At which order in the interaction does each density-matrix bound fail? Propadienone (H₂CCCO), (8e, 7o)

The model geometry is planar Cs, with these bond lengths in Å: C1–C2 1.31; C2–C3 1.27; C3–O 1.17; C1–H1 1.08; C1–H2 1.08. Angles: C3–C2–C1 160°, O–C3–C2 169°, H1–C1–C2 121°, H2–C1–C2 123°. Dihedrals: O–C3–C2–C1 180°, C3–C2–C1–H1 180°. H is the Coulomb Hamiltonian of 8 electrons in the 7 active orbitals of a ¹A′ CASSCF/cc-pVDZ solution, with 10 inner orbitals (10 a′) kept full. The orbitals listed are the canonical Hartree–Fock orbitals of this H. This finite model is defined by its integrals in double precision, and its lower bounds say nothing about the continuum.

Orbitals (Cs labels; main atomic weights):
1 (a′): in-plane π(C3–O); O 2p 62%, C3 2p 31%
2 (a″): π(C3–O); O 2p 56%, C3 2p 35%
3 (a″): π(C1–C2); C2 2p 44%, C1 2p 41%
4 (a′): mixed; C2 2p 55%, O 2p 24%
5 (a″): π*(C1–C2, C3–O); C1 2p 46%, C3 2p 22%, C2 2p 16%
6 (a′): in-plane π*(C2–C3, C3–O); C3 2p 51%, C2 2p 30%
7 (a″): π*(C–C, C–O); C3 2p 40%, C2 2p 31%

The determinant Φ with occupations |2222000⟩ lies at −189.5488 hartree. E is H's lowest singlet eigenvalue, in millihartree (mEh) from there, and −E will be called the correlation energy. Now let F be Φ's Fock operator and H(λ) = F + λ(H − F), with integrals again in double precision. E(λ) is its lowest singlet eigenvalue minus ⟨Φ|H(λ)|Φ⟩. How do the lower bounds on E(λ)/λ² depend on λ?

Energy bounds are rounded outwards (lower ones down, upper ones up). The gaps and percentages that follow come from the printed numbers.

⟨H⟩ is linear in the one- and two-electron density matrices (the moments), so its minimum under conditions that every state obeys is a lower bound, here certified in interval arithmetic. The minimizing moments are called the optimum. With annihilators a, occupations n = a†a and their total N, ⟨B†B⟩ ≥ 0 for any linear combination B of monomials aa (D), a†a† (Q) or a†a (G). For aaa (T1) or a†aa (T2), the three-electron terms cancel in ⟨B†B + BB†⟩ ≥ 0. The moments are spin-invariant, and obey the sum rules ⟨X(N − 8)⟩ = ⟨XS_z⟩ = 0 for X = 1 or a†a.

The orbital energies are −630, −598, −408, −359, 103, 315, 456 mEh. As λ → 0, E/λ² tends to the MP2 energy. In it, moving electrons i,j → a,b gives −c(x² + y² − xy)/Δ, with the repulsion integrals x = (i,a|j,b) and y = (i,b|j,a), the rise Δ in orbital energies, and c = 1, 2 or 4 orderings of the indices. The largest terms are:
4,4 → 6,6: (4,6|4,6) = 121, so −121²/1348 = −10.9
3,3 → 5,5: (3,5|3,5) = 105, so −105²/1022 = −10.8
1,2 → 6,7: (1,6|2,7) = −71 and (1,7|2,6) = −10, so −4×(71² + 10² − 71×10)/1999 = −8.9
1,2 → 5,6: (1,5|2,6) = 7 and (1,6|2,5) = 58, so −4×(7² + 58² − 7×58)/1646 = −7.3
3,4 → 6,7: (3,6|4,7) = −7 and (3,7|4,6) = −55, so −4×(7² + 55² − 7×55)/1538 = −7.0
2,2 → 5,7: (2,5|2,7) = −66, so −2×66²/1755 = −5.0
2,3 → 5,7: (2,5|3,7) = −50 and (2,7|3,5) = −27, so −4×(50² + 27² − 50×27)/1565 = −4.8
From unrounded integrals, all terms add up to −78.54 (uncertified).

Bounds on E/λ², from above by the numerically exact full-CI state Ψ, with each gap as a share of that correlation energy. Pauli caps each spin orbital at one electron, and – was not solved. At λ = 2, the lowest state is no longer one that resembles Φ.
λ | weight of Φ | upper | D+Pauli | DQ | DG | DQG | DQG+T1 | DQG+T1+T2
1/32 | 0.99995 | −79.058 | −105871 (133816%) | −303 (283%) | −92.99 (18%) | −85.54 (8.2%) | −80.932 (2.4%) | –
1/16 | 0.99979 | −79.596 | −53563 (67194%) | −302 (279%) | −93.76 (18%) | −86.14 (8.2%) | −81.490 (2.4%) | –
1/8 | 0.9991 | −80.7391 | −27408 (33846%) | −300 (272%) | −95.39 (18%) | −87.45 (8.3%) | −82.693 (2.4%) | −80.7408 (0.0021%)
1/4 | 0.9962 | −83.2980 | −14327 (17100%) | −299 (259%) | −99.07 (19%) | −90.51 (8.7%) | −85.47 (2.6%) | −83.3076 (0.012%)
1/2 | 0.9820 | −89.6578 | −7762 (8557%) | −316 (252%) | −108.18 (21%) | −98.46 (9.8%) | −92.69 (3.4%) | −89.7225 (0.072%)
1 | 0.886 | −109.346 | −4398 (3922%) | −698 (538%) | −137.1 (25%) | −125.18 (14%) | −117.03 (7.0%) | −110.066 (0.66%)
2 | 0.000 | −230.78 | −2535 (998%) | −947 (310%) | −268.9 (17%) | −247.11 (7.1%) | −240.81 (4.3%) | −234.70 (1.7%)
−1/2 | 0.9884 | −72.9912 | −11578 (15762%) | −373 (411%) | −85.31 (17%) | −80.79 (11%) | −75.60 (3.6%) | −73.0304 (0.054%)
−1 | 0.947 | −73.063 | −6350 (8591%) | −853 (1067%) | −89.13 (22%) | −86.87 (19%) | −78.26 (7.1%) | −73.476 (0.57%)
seconds at λ = 1 | – | – | 0.05 | 0.05 | 0.08 | 0.1 | 0.2 | 1.5

If a gap in E goes as λᵖ, then doubling λ multiplies the gap in E/λ² by 2ᵖ⁻².
conditions | λ | p
D+Pauli | 1/32 to 1/16 | 2 + log₂(53483.404/105791.942) = 1.0
DQ | 1/32 to 1/16 | 2 + log₂(222.404/223.942) = 2.0
DG | 1/32 to 1/16 | 2 + log₂(14.164/13.932) = 2.0
DQG | 1/32 to 1/16 | 2 + log₂(6.544/6.482) = 2.0
DQG+T1 | 1/32 to 1/16 | 2 + log₂(1.894/1.874) = 2.0
DQG+T1+T2 | 1/8 to 1/4 | 2 + log₂(0.0096/0.0017) = 4.5
To judge by these couplings: D+Pauli fails already at first order; DQ, DG, DQG and DQG+T1 get the second-order (MP2) term wrong; DQG+T1+T2 has an error that falls much faster than λ².

An eigenvalue is the least value of a condition's mean square over B with coefficients of norm 1. These are uncertified, like the moments below (– if above −10⁻⁵).
λ | 1/8 | 1/4 | 1/2 | 1 | 2 | −1/2 | −1
G at the DQ optimum | −0.013 | −0.054 | −0.22 | −1.6 | −2.0 | −0.22 | −1.9
T1 at the DQG optimum | −0.00011 | −0.00048 | −0.0022 | −0.014 | −0.11 | −0.0016 | −0.0058
T2 at the DQG optimum | −0.00022 | −0.00095 | −0.0045 | −0.022 | −0.15 | −0.0027 | −0.011

At λ = 1/4, the DQ optimum violates G, for example on orbitals 5 [π*(C1–C2, C3–O)] and 7 [π*(C–C, C–O)]. Take B₁ = a†₇↑a₅↓ and B₂ = a†₅↑a₇↓.
rounded mean of | Ψ | DQ
B₁†B₁ = n₅↓(1−n₇↑) = n₅↓ − n₅↓n₇↑ | 0.0014 | 0.0020
B₂†B₂ = (1−n₅↑)n₇↓ = n₇↓ − n₅↑n₇↓ | 0.0006 | 0.0002
B₁†B₂ = a†₅↓a₇↑a†₅↑a₇↓ = −a†₅↑a†₅↓a₇↓a₇↑ | −0.0005 | −0.0040
In the last column the cross term's size exceeds the Cauchy–Schwarz limit √(0.0020×0.0002) = 0.0006. For B = B₁ + B₂, ⟨B†B⟩ = 0.0020 + 0.0002 − 2×0.0040 = −0.0058, against 0.0010 in Ψ.

At λ = 1/4, the DQG optimum violates T1, for example on orbitals 2 [π(C3–O)], 3 [π(C1–C2)] and 7 [π*(C–C, C–O)]. For B = a₇↑a₃↑a₂↑ (braces are anticommutators), {B†, B} = n₂↑n₃↑n₇↑ + (1−n₂↑)(1−n₃↑)(1−n₇↑) = 1 − n₂↑ − n₃↑ − n₇↑ + n₂↑n₃↑ + n₂↑n₇↑ + n₃↑n₇↑ has the mean 0.00001 in Ψ, but −0.00014 in that optimum.

At λ = 1/4, the DQG optimum violates T2, for example on orbitals 3 [π(C1–C2)], 5 [π*(C1–C2, C3–O)] and 7 [π*(C–C, C–O)]. Take B₁ = a†₃↓a₇↑a₅↑ and B₂ = a†₅↓a₇↑a₃↑.
rounded mean of | Ψ | DQG
{B₁†, B₁} = (1−n₃↓)n₅↑n₇↑ + n₃↓(1−n₅↑)(1−n₇↑) = n₃↓ − n₃↓n₅↑ − n₃↓n₇↑ + n₅↑n₇↑ | 0.99733 | 0.99814
{B₂†, B₂} = n₃↑(1−n₅↓)n₇↑ + (1−n₃↑)n₅↓(1−n₇↑) | 0.00114 | 0.00068
{B₁†, B₂} = −[n₇↑ + (1−n₇↑)]a†₅↑a†₅↓a₃↓a₃↑ = −a†₅↑a†₅↓a₃↓a₃↑ | 0.02915 | 0.02959
In the last column the cross term's size exceeds the Cauchy–Schwarz limit √(0.99814×0.00068) = 0.02605. For B = B₁ − 26B₂, ⟨B†B + BB†⟩ = 0.99814 + 676×0.00068 − 52×0.02959 = −0.08086, against 0.25217 in Ψ.

At λ = 2, the DQ optimum violates G, for example on orbitals 2 [π(C3–O)], 3 [π(C1–C2)], 5 [π*(C1–C2, C3–O)] and 7 [π*(C–C, C–O)]. Take B₁ = a†₃↑a₅↑ and B₂ = a†₂↑a₇↑.
rounded mean of | Ψ | DQ
B₁†B₁ = (1−n₃↑)n₅↑ = n₅↑ − n₃↑n₅↑ | 0.324 | 0.356
B₂†B₂ = (1−n₂↑)n₇↑ = n₇↑ − n₂↑n₇↑ | 0.066 | 0.356
B₁†B₂ = a†₅↑a₃↑a†₂↑a₇↑ = −a†₂↑a†₅↑a₇↑a₃↑ | −0.043 | −0.827
In the last column the cross term's size exceeds the Cauchy–Schwarz limit √(0.356×0.356) = 0.356. For B = B₁ + B₂, ⟨B†B⟩ = 0.356 + 0.356 − 2×0.827 = −0.942, against 0.304 in Ψ.

At λ = −1, the DG optimum violates Q, for example on orbitals 1 [in-plane π(C3–O)], 4 [mixed] and 6 [in-plane π*(C2–C3, C3–O)]. Take B₁ = a†₁↑a†₆↑ and B₂ = a†₄↑a†₆↑.
rounded mean of | Ψ | DG
B₁†B₁ = (1−n₁↑)(1−n₆↑) = 1 − n₁↑ − n₆↑ + n₁↑n₆↑ | 0.0001 | 0.0028
B₂†B₂ = (1−n₄↑)(1−n₆↑) = 1 − n₄↑ − n₆↑ + n₄↑n₆↑ | 0.0001 | 0.0005
B₁†B₂ = −(1 − n₆↑)a†₄↑a₁↑ | 0.0000 | 0.0026
In the last column the cross term's size exceeds the Cauchy–Schwarz limit √(0.0028×0.0005) = 0.0012. For B = B₁ − B₂, ⟨B†B⟩ = 0.0028 + 0.0005 − 2×0.0026 = −0.0019, against 0.0002 in Ψ.

The DQ gap is 21 times the DG gap with repulsion (λ = 1), and 49 times it with attraction (λ = −1).